Bounds on the lowest ²Eu and ⁴A₂g levels of three electrons on charges 1/2, 3/2, 3/2, 3/2 and 3/2 (centred square, R = 1.5 bohr)

Three electrons move in the continuum around fixed point charges: X(2), X(3), X(4) and X(5) go round a square, at a distance R from X(1) at its centre, where R = 1.5. In atomic units Ĥ = h₁ + h₂ + h₃ + 1/r₁₂ + 1/r₁₃ + 1/r₂₃, with h = −∇²/2 − (1/2)/r_X(1) − (3/2)/r_X(2) − (3/2)/r_X(3) − (3/2)/r_X(4) − (3/2)/r_X(5). Energies omit the Coulomb energy among the centres, 4·(3/4)/1.5 + 4·(9/4)/2.121 + 2·(9/4)/3 ≈ 7.743. The point group is D4h, with X(1) at (0, 0, 0) and X(2) at (1.50, 0, 0) and the others placed by symmetry. In each of the sectors ²Eu (transforming like x) and ⁴A₂g (transforming like xy(x² − y²)), the levels are E₀ ≤ E₁ ≤ …, with each multiplet counted once. Enclose E₀.

Bounds are rounded outwards (lower ones and ρ down, upper ones up). Percentage gaps come from the printed numbers.

The simplest bound unites the centres. With the hydrogen-like g_A = −∇²/2 − 6.5/r_A, h = (1/13)g_X(1) + (3/13)g_X(2) + (3/13)g_X(3) + (3/13)g_X(4) + (3/13)g_X(5), so dropping the repulsion and filling each g's shells gives at least −47.53125 for doublets (1s² 2s) and −31.6875 for quartets (1s 2s 2p). The states of h below −1.05 are counted by the eigenvalues above 1 of its Birman–Schwinger kernel. Expanding that in 1425 Sturmians, with a bound on the rest, shows that eigenvalue number 27 is at most 0.969, so there are only 26: 5×a₁g + 4×eu + 2×b₁g + 3×a₂u + 2×b₂g + 2×eg + b₂u + b₁u. Gaussian orbitals |i⟩ approximate those, and 2×eu + 2×a₁g + b₂g + eg more allow for correlation. Bounds on their residuals prove h ≥ Σ eᵢ|i⟩⟨i| − 1.05(1 − P), where P projects on all 35. These are the main ones used below, with their radius about the centre of charge, their mean inverse distance from each kind of centre (which shows where they sit) and their e:

orbital | √⟨r²⟩ | ⟨1/r_X(1)⟩ | ⟨1/r_X(2)⟩ | e
1a₁g | 1.36 | 1.01 | 0.72 | −3.901
1eu | 1.67 | 0.70 | 0.75 | −3.302
1b₁g | 1.83 | 0.61 | 0.79 | −2.840
1a₂u | 1.85 | 0.66 | 0.51 | −2.395
2a₁g | 2.0 | 0.94 | 0.59 | −2.272
1b₂g | 2.2 | 0.52 | 0.51 | −2.012
2eu | 3.1 | 0.41 | 0.40 | −1.630

Without repulsion a configuration has its bare energy, the sum of its e. Bazley's projection restores part of the repulsion: by Cauchy–Schwarz, 1/r₁₂ is at least the operator that is (Q r₁₂ Q)⁻¹ on a set Q of orbital pairs and 0 elsewhere. One use of it is to split Ĥ into pairs, as half the sum of hᵢ + hⱼ + 2/rᵢⱼ. Each term is then above −6.319 (³Eu) as a triplet and −6.631 (¹A₁g) as a singlet. That gives (3/4)(−6.319 − 6.631) ≥ −9.713 for doublets, which have on average 3/2 pairs of each kind, and (3/2)(−6.319) ≥ −9.479 for quartets, whose three pairs are all triplets. With the three projected repulsions kept together, a state with an electron outside P is only known to lie above the other two electrons' bound plus that electron's −1.05. That is a ceiling on the bounds, at −7.171 − 1.05 = −8.221 for doublets and −6.748 − 1.05 = −7.798 for quartets. With all pairs in Q, the sectors with the lowest bounds are:

sector | lowest configuration | bare | configurations | E₀ ≥
²Eu | (1a₁g)² 1eu | −3.901 − 3.901 − 3.302 = −11.104 | 1876 | −9.459
²B₁g | (1a₁g)² 1b₁g | −3.901 − 3.901 − 2.840 = −10.642 | 908 | −9.113
²B₂g | 1a₁g (1eu)² | −3.901 − 3.302 − 3.302 = −10.505 | 966 | −9.021
²A₁g | 1a₁g (1eu)² | −3.901 − 3.302 − 3.302 = −10.505 | 1030 | −8.879
²A₂g | 1a₁g (1eu)² | −3.901 − 3.302 − 3.302 = −10.505 | 848 | −8.794
⁴A₂g | 1a₁g (1eu)² | −3.901 − 3.302 − 3.302 = −10.505 | 433 | −9.132
⁴Eu | 1a₁g 1eu 1b₁g | −3.901 − 3.302 − 2.840 = −10.043 | 836 | −8.708
⁴Eg | 1a₁g 1eu 1a₂u | −3.901 − 3.302 − 2.395 = −9.598 | 796 | −8.239
⁴B₂g | (1eu)² 1b₁g | −3.302 − 3.302 − 2.840 = −9.444 | 423 | −8.168
⁴B₂u | 1a₁g 1b₁g 1a₂u | −3.901 − 2.840 − 2.395 = −9.136 | 391 | −7.831

The next bare energies in ²Eu are 1a₁g 1eu 1b₁g at −10.043, (1eu)³ at −9.906 and 1a₁g 1eu 2a₁g at −9.475. The next bare energies in ⁴A₂g are (1eu)² 2a₁g at −8.876, 1a₁g 1eu 2eu at −8.833 and 1a₁g 1b₁g 1b₂g at −8.753. With Q limited to pairs of the lowest orbitals (28 s in all), the ceiling and the first two levels' bounds are:

orbitals | ²Eu ceiling | E₀ ≥ | E₁ ≥ | ⁴A₂g ceiling | E₀ ≥ | E₁ ≥
3 | −8.263 | −9.622 | −9.563 | −7.831 | −9.218 | −8.755
4 | −8.261 | −9.543 | −9.050 | −7.827 | −9.205 | −8.434
5 | −8.258 | −9.540 | −9.050 | −7.827 | −9.205 | −8.434
7 | −8.239 | −9.510 | −8.820 | −7.812 | −9.172 | −8.393
12 | −8.235 | −9.495 | −8.715 | −7.808 | −9.161 | −8.288
17 | −8.231 | −9.485 | −8.610 | −7.805 | −9.153 | −7.966
26 | −8.230 | −9.481 | −8.605 | −7.804 | −9.149 | ceiling
31 | −8.224 | −9.466 | −8.588 | −7.799 | −9.137 | ceiling
35 | −8.221 | −9.459 | −8.581 | −7.798 | −9.132 | ceiling

For a normalized ψ of K symmetrized correlated Gaussians, λ = ⟨Ĥ⟩ is an upper bound and r = (Ĥ − λ)ψ is the residual. If λ < ρ ≤ E₁, then (Ĥ − E₀)(Ĥ − ρ) ≥ 0, which gives Temple's E₀ ≥ λ − ‖r‖²/(ρ − λ). Even with half its kinetic energy, h is certified to stay above −5.3. So with T the electrons' kinetic energy and any s > 0, Ĥ + c ≥ (T + s)/2 for c = 15.9 + s/2. Dividing the product by Ĥ + c discounts the residual's short wavelengths, and gives the weighted bound E₀ ≥ λ − μ(ρ + c)/(ρ − λ) for a certified μ ≥ 2⟨r|(T + s)⁻¹|r⟩. Both norms are rounded up far enough to cover the rounding of λ.

²Eu has ρ = −8.581, s = 2 and c = 16.9:

K | λ | ‖r‖² | μ | Temple's bound | weighted bound | seconds
2 | −9.120 | 4.09 | 0.401 | −16.71 | −15.310 | 0.1
4 | −9.294 | 3.86 | 0.212 | −14.71 | −11.768 | 0.3
8 | −9.360 | 3.04 | 0.109 | −13.27 | −10.525 | 0.7
16 | −9.396 | 2.23 | 0.0481 | −12.14 | −9.887 | 2.1
32 | −9.412 | 1.40 | 0.0192 | −11.10 | −9.605 | 8.8
64 | −9.4188 | 0.747 | 0.00611 | −10.311 | −9.4795 | 36
128 | −9.4209 | 0.454 | 0.00185 | −9.962 | −9.4393 | 130

In the last row ρ − λ = 0.8399, so the weighted bound subtracts 0.00185·8.319/0.8399 ≤ 0.0184.

⁴A₂g has ρ = −7.798, s = 5 and c = 18.4:

K | λ | ‖r‖² | μ | Temple's bound | weighted bound | seconds
2 | −9.030 | 3.91 | 0.117 | −12.21 | −10.037 | 0.2
4 | −9.079 | 2.63 | 0.0494 | −11.14 | −9.488 | 0.4
8 | −9.102 | 2.06 | 0.0220 | −10.69 | −9.281 | 1.3
16 | −9.1126 | 1.25 | 0.00710 | −10.064 | −9.1699 | 4.2
32 | −9.1154 | 0.579 | 0.00208 | −9.555 | −9.1322 | 16
64 | −9.11630 | 0.352 | 0.000454 | −9.384 | −9.11996 | 67
128 | −9.116478 | 0.165 | 0.000112 | −9.242 | −9.117379 | 260

In the last row ρ − λ = 1.318478, so the weighted bound subtracts 0.000112·10.602/1.318478 ≤ 0.000901.

Here are the lower bounds together. In brackets is each one's gap to the best upper bound, relative to the ionization energy (the ion's ground energy, from a separate trial function, less this level's upper bound: −7.154 + 9.420 = 2.266 for ²Eu) and the mean electron repulsion (1.332 for ⁴A₂g).

method | ²Eu | ⁴A₂g
united centres | −47.532 (1682%) | −31.688 (1695%)
bare | −11.104 (74%) | −10.505 (104%)
pairs | −9.713 (13%) | −9.479 (27%)
Bazley, 35 orbitals | −9.459 (1.7%) | −9.132 (1.2%)
Temple | −9.962 (24%) | −9.242 (9.4%)
weighted | −9.4393 (0.81%) | −9.117379 (0.068%)
E₀ ∈ | [−9.4393, −9.4209] | [−9.117379, −9.116478]

⁴A₂g − ²Eu is in [0.303521, 0.322822], and the first row whose bound on ⁴A₂g proves that order is "Bazley, 35 orbitals". Adding at least 7.742 for the centres puts ²Eu above −1.698, at least 1.677 above separated centres with one 1s electron on a charge 3/2, one 1s electron on another charge 3/2 and one 1s electron on another charge 3/2 (−9/8 − 9/8 − 9/8 = −3.375). Adding at least 7.742 for the centres puts ⁴A₂g above −1.376, at least 1.999 above separated centres with one 1s electron on a charge 3/2, one 1s electron on another charge 3/2 and one 1s electron on another charge 3/2. The lowest doublet is ²Eu, as the same methods give ²B₁g ≥ −9.113, ²B₂g ≥ −9.021, ²A₁g ≥ −8.879 and at least −8.794 in every other sector. The lowest quartet is ⁴A₂g, as the same methods give ⁴Eu ≥ −8.708, ⁴Eg ≥ −8.239, ⁴B₂g ≥ −8.168 and at least −7.831 in every other sector. The last trial functions have these means, which are not bounds (Σ runs over the electrons or their pairs, and equivalent centres are averaged):

state | kinetic energy | r₁₂ | Σ1/rᵢⱼ | Σ1/r_X(1) | Σ1/r_X(2)
²Eu | 3.186 | 2.32 | 1.539 | 2.442 | 2.154
⁴A₂g | 3.795 | 2.50 | 1.332 | 2.231 | 2.188